Counting the levels of a power plus a logarithm

In the continuum in three dimensions, H = −∇² + V(r) (ħ = 1, mass ½), with V(r) = ln r − 4/r. For E = 2.3, 1.8 and 1, limit the number N(ℓ) of levels below E with angular momentum ℓ, and the total Σ(2ℓ + 1)N(ℓ).

Limits and their constants are rounded outwards to the digits shown (lower ones down, upper ones up), before being turned into whole counts. The tables' limits and the percentages come from the printed numbers.

In t = ln r, N(ℓ) counts the levels of −d²/dt² − q below −λ², where λ = ℓ + ½ and q = r²(E − V). At E = 2.3, q = 4r + 2.3r² − r² ln r, which peaks at r ≈ 7.8 and vanishes at 13.4. As q ≤ 46.16 ≤ 7.5², only ℓ ≤ 6 can count (Hardy). Each nodal interval needs its own share of ∫q₊^p dt, where q₊ = max(q, 0) (Bargmann for p = 1, otherwise Glaser–Martin–Grosse–Thirring):
∫q₊ dt ≈ 71.983, times 1/2, gives N ≤ 35.992/λ
∫q₊² dt ≈ 2201.1, times 3/16, gives N ≤ 412.8/λ³
∫q₊⁴ dt ≈ 3215000, times 945/8192, gives N ≤ 370900/λ⁷
∫√q₊ dt ≈ 17.075, times 2/π, gives N ≤ 10.88, as V is monotonic (Calogero–Cohn)
Solvable wells in t, with y ∝ r^b, give both limits. Morse's c + A(2y − y²) has ⌈(√A − √(λ² − c))/|b| − ½⌉ levels. Pöschl and Teller's c + Ay/(1 + y)² has ⌈(√(A + b²/4) − 2√(λ² − c))/b − ½⌉ levels. A negative count means none. Interval arithmetic proves:
(a) Aimed at ℓ = 4, y = (r/7.8)^(5/4) allows q ≥ −2.88 + 49(2y − y²), so N ≥ ⌈5.100 − 4√(λ² + 2.88)/5⌉.
(b) Aimed at ℓ = 0, y = (r/7.3)^(5/4) allows q ≥ 39(2y − y²), so N ≥ ⌈4.495 − 4λ/5⌉.
(c) Aimed at ℓ = 4, y = (r/7)³ allows q ≤ 13.08 + 144y/(1 + y)², so N ≤ ⌈3.532 − 2√(λ² − 13.08)/3⌉ for λ² > 13.08.
(d) Aimed at ℓ = 0, y = r/7.8 allows q ≤ 47(2y − y²), so N ≤ ⌈6.356 − λ⌉.
The table has the three integral limits that depend on λ, which are to be rounded down, and the lettered ones, which are to be rounded up. Then come the range that all the limits prove, Calogero and Cohn's included, and the true N from a validated node count.
ℓ | p=1 | p=2 | p=4 | (a) | (b) | (c) | (d) | proved | N
0 | 71.99 | 3310 | 47500000 | 3.68 | 4.09 | none | 5.86 | 5–6 | 5
1 | 23.995 | 123 | 21800 | 3.28 | 3.29 | none | 4.86 | 4–5 | 4
2 | 14.4 | 26.5 | 608 | 2.68 | 2.49 | none | 3.86 | 3–4 | 3
3 | 10.3 | 9.63 | 57.7 | 1.98 | 1.69 | none | 2.86 | 2–3 | 3
4 | 7.999 | 4.54 | 9.93 | 1.25 | 0.89 | 1.75 | 1.86 | 2 | 2
5 | 6.55 | 2.49 | 2.44 | 0.49 | 0.09 | 0.77 | 0.86 | 1 | 1
6 | 5.54 | 1.51 | 0.76 | −0.28 | −0.71 | −0.06 | −0.14 | 0 | 0
The total, 82, is bracketed by 5 + 12 + 15 + 14 + 18 + 11 = 75 and 6 + 15 + 20 + 21 + 18 + 11 = 91. For ℓ ≤ 6, Bargmann alone allows 474, and all the integrals 211. Numerically, as λ rises from ½, N drops at λ ≈ 1.04, 2.28, 3.56, 4.86 and 6.15. These have Σλ ≈ 17.89 and Σλ³ ≈ 405.5, which are 50% and 98% of their Lieb–Thirring limits, 35.992 and 412.8.

At E = 1.8, q = 4r + 1.8r² − r² ln r, which peaks at r ≈ 5.3 and vanishes at 9.30. As q ≤ 24.92 ≤ 5.5², only ℓ ≤ 4 can count. The integrals are about 40.227, 662.03, 281250 and 13.003, so N ≤ 20.12/λ, 124.2/λ³, 32450/λ⁷ and 8.28.
(a) Aimed at ℓ = 0, y = (r/5.3)^(5/4) allows q ≥ 24(2y − y²), so N ≥ ⌈3.419 − 4λ/5⌉.
(b) Aimed at ℓ = 0, y = r/5.3 allows q ≤ 25(2y − y²), so N ≤ ⌈4.500 − λ⌉.
ℓ | p=1 | p=2 | p=4 | (a) | (b) | proved | N
0 | 40.3 | 994 | 4160000 | 3.01 | 4.00 | 4 | 4
1 | 13.5 | 36.8 | 1900 | 2.21 | 3.00 | 3 | 3
2 | 8.05 | 7.95 | 53.2 | 1.41 | 2.00 | 2 | 2
3 | 5.75 | 2.90 | 5.05 | 0.61 | 1.00 | 1 | 1
4 | 4.48 | 1.37 | 0.87 | −0.19 | 0.00 | 0 | 0
The total is exactly 4 + 9 + 10 + 7 = 30.

At E = 1, q = 4r + r² − r² ln r, which peaks at r ≈ 3.1 and vanishes at 5.57. As q ≤ 11.14 ≤ 3.5², only ℓ ≤ 2 can count. The integrals are about 18.908, 138.82, 11762 and 9.1237, so N ≤ 9.454/λ, 26.03/λ³, 1357/λ⁷ and 5.81.
(a) Aimed at ℓ = 0, y = (r/3.1)^(5/4) allows q ≥ 11(2y − y²), so N ≥ ⌈2.153 − 4λ/5⌉.
(b) Aimed at ℓ = 2, y = r/3.1 allows q ≤ 0.15 + 11(2y − y²), so N ≤ ⌈2.817 − √(λ² − 0.15)⌉.
(c) Aimed at ℓ = 0, y = r/2.9 allows q ≤ 12(2y − y²), so N ≤ ⌈2.965 − λ⌉.
ℓ | p=1 | p=2 | p=4 | (a) | (b) | (c) | proved | N
0 | 18.91 | 209 | 174000 | 1.75 | 2.51 | 2.47 | 2–3 | 2
1 | 6.31 | 7.72 | 79.5 | 0.95 | 1.37 | 1.47 | 1–2 | 2
2 | 3.79 | 1.67 | 2.23 | 0.15 | 0.35 | 0.47 | 1 | 1
The total, 13, is bracketed by 2 + 3 + 5 = 10 and 3 + 6 + 5 = 14.